The low levels of an electron and 5 charges in a centred tetrahedron

Centre 1 (charge 6) is at the origin; centres 2–5 (charge −0.25) are 3 from the origin along (1,1,1), (1,−1,−1), (−1,1,−1) and (−1,−1,1). They are held fixed. An electron in ℝ³, at distances r₁, …, r₅ from them, has H = −½Δ − 6/r₁ + 0.25/r₂ + 0.25/r₃ + 0.25/r₄ + 0.25/r₅ in atomic units. Which levels lie below −1.125, and in what order?

Bounds are rounded outwards (lower ones down, upper ones up). Gaps come from the printed bounds.

The point group Td makes the sites within {2–5} equivalent. Its 5 symmetry sectors are named here by a function that belongs to each, about the centroid, (s) being the invariant one; (x²−y²) is 2-fold, and (x,y,z) and (z(x²−y²)) are 3-fold. The second level of (s) is called 2(s). One s orbital on each of the 5 sites spans 2×(s) and (x,y,z), and the 15 p orbitals span (s), 3×(x,y,z), (x²−y²) and (z(x²−y²)).

Charge 6 alone has shells at −18, −9/2 and −2, and the others add 0.333 at its site. First-order perturbation theory within each shell is uncertified, and its states, described in brackets, needn't resemble the true ones. Matched to each sector's levels by rank, it puts 1(s) (1s) near −17.67, 2(s) (2s) near −4.167, 1(x,y,z) (2p) near −4.167, 2(x,y,z) (mostly 3p) near −1.686, 1(x²−y²) (3d) near −1.675, 3(s) (3s) near −1.673 and 3(x,y,z) (mostly 3d) near −1.649.

By Birman–Schwinger, the levels below −(1.5)²/2 are as many as the eigenvalues above 1.5 of Σ ZᵢPᵢₙ/n, where Zᵢ is site i's charge and Pᵢₙ projects on its shell n of Sturmians (hydrogen orbitals with exponent 1.5) in the inner product of −½Δ + 1.125. Past shell N, 0 ≤ 1/n ≤ 1/(N+1). The count is largest with 1/(N+1) for the charge 6 and 0 for the negative ones, and smallest the other way round. The larger count is finite once 6/(N+1) < 1.5, from N = 4 on. Interval arithmetic gives these numbers of levels in each sector, and of states in all:
N | (s) | (x,y,z) | (x²−y²) | others | states | time
2 | ≥2 | ≥1 | ≥0 | ≥0 | ≥5 | 20 ms
3 | ≥3 | ≥3 | ≥1 | ≥0 | ≥14 | 20 ms
4 | 3 | 3 | 1 | 0 | 14 | 40 ms
So exactly 14 states, not counting spin, lie below −1.125.

Moving the exponent from 1.5 until a count changes encloses each level E.
level | N=4 (0.2 s) | N=8 (0.4 s) | N=13 (5.7 s) | functions | last gap/(−E)
1(s) | [−18.1, −16.8] | [−18.00, −17.33] | [−17.85, −17.54] | 246 | 2%
2(s) | [−4.44, −3.89] | [−4.23, −4.05] | [−4.22, −4.11] | 246 | 3%
3(s) | [−1.84, −1.53] | [−1.702, −1.615] | [−1.693, −1.643] | 246 | 3%
1(x,y,z) | [−4.48, −3.91] | [−4.31, −4.10] | [−4.206, −4.151] | 579 | 1%
2(x,y,z) | [−1.90, −1.57] | [−1.747, −1.660] | [−1.712, −1.677] | 579 | 2%
3(x,y,z) | [−1.83, −1.52] | [−1.712, −1.617] | [−1.668, −1.641] | 579 | 2%
1(x²−y²) | [−1.90, −1.57] | [−1.731, −1.661] | [−1.686, −1.673] | 337 | 0.8%
Of 15 pairs of levels in different sectors, these columns order 9, 9 and 10. N = 13 proves 1(s) < (2(s), 1(x,y,z), overlapping) < (2(x,y,z), 3(s), 1(x²−y²), 3(x,y,z), not fully ordered).

The counts are also what Lehmann's method needs. If (H−λ)(H+1.125) is negative on the span of m independent trial functions of a sector, the top m of its counted levels lie above λ. With Ritz's upper bounds, even-tempered s, p, d and f Gaussians of that symmetry give
1(s) in [−17.66744, −17.66663], 2(s) in [−4.16742, −4.16661] and 3(s) in [−1.6786, −1.6762] (104 functions, 11 s);
1(x,y,z) in [−4.16702, −4.16663], 2(x,y,z) in [−1.6882, −1.6867] and 3(x,y,z) in [−1.6529, −1.6509] (135 functions, 35 s);
1(x²−y²) in [−1.6777, −1.6755] (50 functions, 16 s).
Taking the better of each pair of bounds, 1(s) < (2(s), 1(x,y,z), overlapping) < 2(x,y,z) < (3(s), 1(x²−y²), overlapping) < 3(x,y,z).

Among the pairs of levels in different sectors that the first-order estimate orders, these bounds confirm 13 and reverse none.

With all lengths times 1.5, N = 13 gives 1(s) in [−18.00, −17.57], 2(s) in [−4.32, −4.20], 1(x,y,z) in [−4.36, −4.24], 2(x,y,z) in [−1.818, −1.770], 3(s) in [−1.793, −1.739], 1(x²−y²) in [−1.806, −1.771] and 3(x,y,z) in [−1.803, −1.749]. These enclosures don't show that any pair changes order.